Frustrating spins 1 on a pair of butterflies sharing a body site

All 7 sites have spin s = 1. H = Σ J Sᵢ·Sⱼ over 10 bonds:
J = 1 on 1–4, 1–5, 2–4, 2–5, 2–6, 2–7, 3–6, 3–7
J = x on 1–2, 2–3
As x rises from 0, bound the first point x* at which the ground state's total spin changes.

Bounds are rounded outwards (lower ones down, upper ones up), and the intercepts and slopes of the states' lines are rounded up. Percentages come from the printed bounds.

Write H = A + xB. For x ≤ 0, Lieb–Mattis applies to the sublattices {1,2,3} and {4,5,6,7}, of spins 3×1 = 3 and 4×1 = 4, so S = 1. Let E be the lowest energy with S = 1, and F that of the other 7 sectors. Certified diagonalization (<0.1 s) gives, at x = 0:
S | multiplets | energy ≥ | slope ⟨B⟩ ≤
0 | 36 | −9.385 | 1.595
1 | 91 | −10.690 | 1.799
2 | 105 | −9.324 | 1.759
3 | 84 | −7.419 | 1.476
4 | 49 | −4.859 | 1.228
The 3 sectors left out have energy ≥ −1.740.

Split B into solvable pieces, with S(…) summing spins:
  S₂·S(1,3) ≥ −1×(2 + 1) = −3
So B ≥ −3. By Weyl, F ≥ −9.385 − 3x while E's state at x = 0 gives E ≤ −10.689 + 1.799x, so x* ≥ 1.304/4.799 ≥ 0.271.

E and F are concave, so they lie above their chords and below their states' lines ⟨A⟩ + x⟨B⟩. The spin holds while one of E's lines is under F's chords, and has changed once one of F's lines is under E's chords. A coarse scan first finds the spin changed at x = 3, so start there.
x = 3: E ≥ −11.059 with line −3.165 − 2.63x, and F ≥ −11.071 (S = 3) with line −3.008 − 2.687x.
  −10.689 + 1.799x minus F's chord is −1.304 at 0 and 5.779 at 3, so x* ≥ 3×1.304/7.083 ≥ 0.55.
  −3.008 − 2.687x minus E's chord is 7.682 at 0 and −0.01 at 3, so x* ≤ 3×7.682/7.692 ≤ 3.00.
x = 2: E ≥ −8.71 with line −5.282 − 1.713x, and F ≥ −8.694 (S = 2) with line −5.082 − 1.805x.
  −10.689 + 1.799x minus F's chord is −1.304 at 0 and 1.603 at 2, so x* ≥ 2×1.304/2.907 ≥ 0.89.
  −3.008 − 2.687x minus E's chord is 0.328 at 2 and −0.01 at 3, so x* ≤ 2 + 1×0.328/0.338 ≤ 2.98.
x = 1.5: E ≥ −8.407 with line −9.346 + 0.627x, and F ≥ −8.203 (S = 2) with line −7.052 − 0.766x.
  [0, 1.5] is safe: at worst, where two of E's lines meet at 1.343/1.172, −8.627 < −8.483.
  −9.346 + 0.627x minus F's chord is −0.2025 at 1.5 and 0.602 at 2, so x* ≥ 1.5 + 0.5×0.2025/0.8045 ≥ 1.62.
x = 1.8: E ≥ −8.439 with line −6.785 − 0.918x, and F ≥ −8.457 (S = 2) with line −6.814 − 0.912x.
  −9.346 + 0.627x minus F's chord is −0.2025 at 1.5 and 0.2396 at 1.8, so x* ≥ 1.5 + 0.3×0.2025/0.4421 ≥ 1.63.
  −6.814 − 0.912x minus E's chord is 0.225 at 1.5 and −0.0166 at 1.8, so x* ≤ 1.5 + 0.3×0.225/0.2416 ≤ 1.78.
x = 1.7: E ≥ −8.3741 with line −7.7489 − 0.3677x, and F ≥ −8.3672 (S = 2) with line −6.8802 − 0.8746x.
  [1.5, 1.7] is safe: at worst, at 1.7, −8.373 < −8.368.
  −7.7489 − 0.3677x minus F's chord is −0.00679 at 1.7 and 0.04624 at 1.8, so x* ≥ 1.7 + 0.1×0.00679/0.05303 ≥ 1.712.
  −6.8802 − 0.8746x minus E's chord is 0.00708 at 1.7 and −0.01548 at 1.8, so x* ≤ 1.7 + 0.1×0.00708/0.02256 ≤ 1.732.
x = 1.74: E ≥ −8.3934 with line −7.359 − 0.5944x, and F ≥ −8.4025 (S = 2) with line −6.853 − 0.8904x.
  −7.7489 − 0.3677x minus F's chord is −0.00679 at 1.7 and 0.013802 at 1.74, so x* ≥ 1.7 + 0.04×0.00679/0.020592 ≥ 1.7131.
  −6.8802 − 0.8746x minus E's chord is 0.00708 at 1.7 and −0.008604 at 1.74, so x* ≤ 1.7 + 0.04×0.00708/0.015684 ≤ 1.7181.

So 1.7131 ≤ x* ≤ 1.7181. The width is 0.29% of the lower end, and Weyl's bound reached 16% of that end. To first order in x, S = 0 would cross at (−9.385 + 10.69)/(1.799 − 1.595) ≈ 6.40. Classical spins start to cant near 1.00. Further diagonalization finds a ground state with S = 2 at x = 1.73; S = 1 at x = 2; S = 3 at x = 3, 5 and 10.